A moment bootstrap for the Hubbard model on the Lieb lattice at n = 1

Spin-½ electrons move on an infinite two-dimensional lattice with sites A, B and C in each cell. Each cell's bonds, with the far end's cell offset in brackets, are A–B, A–C, B–A(1,0), C–A(0,1). Coordination numbers are 4 for A, and 2 for B and C.

  H = −Σ_bonds t T_ij + Σ_sites (U/2) q_i²,

with T_ij = Σ_σ (c†_iσ c_jσ + h.c.) and q_i = n_i − 1. Here t = 1 and U = 1. There is n = 1 electron per site, and e is the ground-state energy per site. Which families of operators raise the lower bound on e most?

Bounds on e are rounded outwards (lower ones down, upper ones up). Gaps and percentages come from the rounded bounds.

For any operators O_a, the matrix ⟨O_a† O_b⟩ is positive semidefinite. The expectation values (moments) of a ground state averaged over the symmetries of H, particle–hole included, obey this. So the least energy of all symmetric moments that do, and that have the given density, is a lower bound, which a sum of squares certifies. Sites are named by position, so B10 is site B of cell (1,0). The equations of motion
  [c↑(A11), H] = −[c↑(B01) + c↑(C10) + c↑(B11) + c↑(C11)] + (n↓(A11) − ½) c↑(A11),
  [c↑(B00), H] = −[c↑(A00) + c↑(A10)] + (n↓(B00) − ½) c↑(B00)
suggest which O to try.

Positive density matrices on single bonds, kept throughout, give e ≥ −2.42837. At that optimum the amplitudes g = ⟨c†_i↑ c_j↑⟩ around site A have Σg² = 4 × 0.4978² ≈ 0.991, above Pauli's limit ⟨n↑⟩(1 − ⟨n↑⟩) = 0.500 × 0.500 ≈ 0.250. Operators are taken from windows: those of radius 0 to 3, counted in bonds, around the sites B01 C10 A11 B11 hold 4, 8, 18 and 28 sites. Taking as O every c_i and c†_i in the largest window gives −1.25259. That optimum has Σg² = 4 × 0.241² ≈ 0.232. The site is empty, spin up, spin down or doubly occupied with probabilities 0.031, 0.469, 0.469 and 0.031, for which Cauchy–Schwarz allows 0.469(√0.031 + √0.031)² ≈ 0.058, so no state has these moments. Adding b_iσ = (2n_i,−σ − 1)c_iσ gives −1.13044. With windows of radius 0, 1, 2 and 3 this bound is −1.40697, −1.18253, −1.13563 and −1.13044.

Upper bounds come from trial states. Uncorrelated sites, filled at random so as to minimize just the on-site terms, have energy 0. A Hartree–Fock state (local spins up to 0.28, a net spin of 0.17 per site) gives e ≤ −1.07332. Separate strips holding 15/16 of the bonds, in matrix-product states of bond dimension 50, give e ≤ −0.90660. A gap is the distance from a lower bound to −1.07332, relative to the energy 1.07332 gained over the uncorrelated sites.

Each round now tries every remaining family and keeps the best. One-site operators fill the window of radius 3, and the others that of radius 2, which has 17 bonds. Here a pair i, j is a bond; a triple i, j, k is any three connected sites; l is two bonds from i; S is the spin. Adjoints and all spin components are included. The 4-site ρ is the density matrix of the sites B01 C10 A11 B11. A ground state also has ⟨[H, O]⟩ = 0, which is tried for number-conserving O of low degree whose equation needs no new moments. Trials above a size limit were skipped. Each entry is the rise of the rounded lower bound, in percent of the distance 0.05712 from −1.13044 to the upper bound, and 0 stands for anything under 0.05.
family | new moments at first | round 1 | round 2 | round 3
{n_i, n_i², S_i, c†_i c_j} | 207 | 0 | 0 | not tried
{c_i c_i, c_i c_j} | 73 | 0 | 0 | 0.9
q_i c_j | 103 | 4.2 | 0.2 | not tried
S_i c_j | 130 | 50.0 | kept | kept
c†_i c_j c_j | 103 | 3.1 | 0.2 | not tried
S_i S_j | 63 | 0 | 0 | 0
c†_i c_j c_k | 881 | 4.4 | 3.5 | kept
q_i q_j c_k | 449 | 0 | 0 | not tried
c_i c_l | 133 | 0 | 0 | 0.1
4-site ρ | 244 | 0.5 | 0.6 | not tried
⟨[H, O]⟩ = 0 | 0 | 0 | 0 | 0.2
Once c†_i c_j c_k is in, the gain from {c_i c_i, c_i c_j} grows from 0% to 0.9%. Most of what q_i c_j offered in round 1 is also supplied by S_i c_j. Most of what c†_i c_j c_j offered in round 1 is also supplied by S_i c_j.

In the ladder each row adds to those above it. The last columns are some uncertified means at one optimum. Sums and limits use their unrounded values.
added | moments | largest matrix | seconds for this solve alone | lower bound | gap | q_i² on A | q_i² on B and C | T_ij | S_i·S_j | Σg² | its Cauchy–Schwarz limit
bonds only | 8 | 4 | <0.1 | −2.42837 | 126% | 0.453 | 0.453 | 1.991 | −0.410 | 0.991 | 0.248
c_i | 17 | 28 | <0.1 | −1.25259 | 17% | 0.062 | 0.062 | 0.963 | −0.704 | 0.232 | 0.058
b_i | 48 | 56 | <0.1 | −1.13044 | 5.3% | 0.435 | 0.210 | 0.955 | −0.335 | 0.228 | 0.246
S_i c_j | 178 | 90 | 0.2 | −1.10187 | 2.7% | 0.446 | 0.286 | 0.954 | −0.116 | 0.227 | 0.247
c†_i c_j c_k | 1459 | 258 | 12 | −1.09985 | 2.5% | 0.449 | 0.292 | 0.954 | −0.114 | 0.227 | 0.247
{c_i c_i, c_i c_j} | 1507 | 258 | 11 | −1.09936 | 2.4% | 0.450 | 0.293 | 0.954 | −0.114 | 0.228 | 0.248
A spin with four neighbours has Σ_j S_i·S_j ≥ −1.5. In the row 'b_i', site A holds a spin with probability 0.566, which allows −0.849, yet the sum is −1.340. The later rows respect this to 0.01 at that site.

From the bound −1.09936 after round 3, leaving out c_i costs 0.07829; S_i c_j costs 0.02604; b_i costs 0.01548; c†_i c_j c_k costs 0.00251; {c_i c_i, c_i c_j} costs 0.00049.

The gap 0.02604 of the best bound splits among the terms of H by the difference of their uncertified means:
term | coefficient per site | mean in the bound | in the best trial state | part of the gap
q_i² on A | 1/6 | 0.4501 | 0.4950 | 0.007
q_i² on B and C | 1/3 | 0.2929 | 0.3487 | 0.019
T_ij | −4/3 | 0.9540 | 0.9541 | −0.0001

Result: −1.09936 ≤ e ≤ −1.07332, a gap of 2.4%.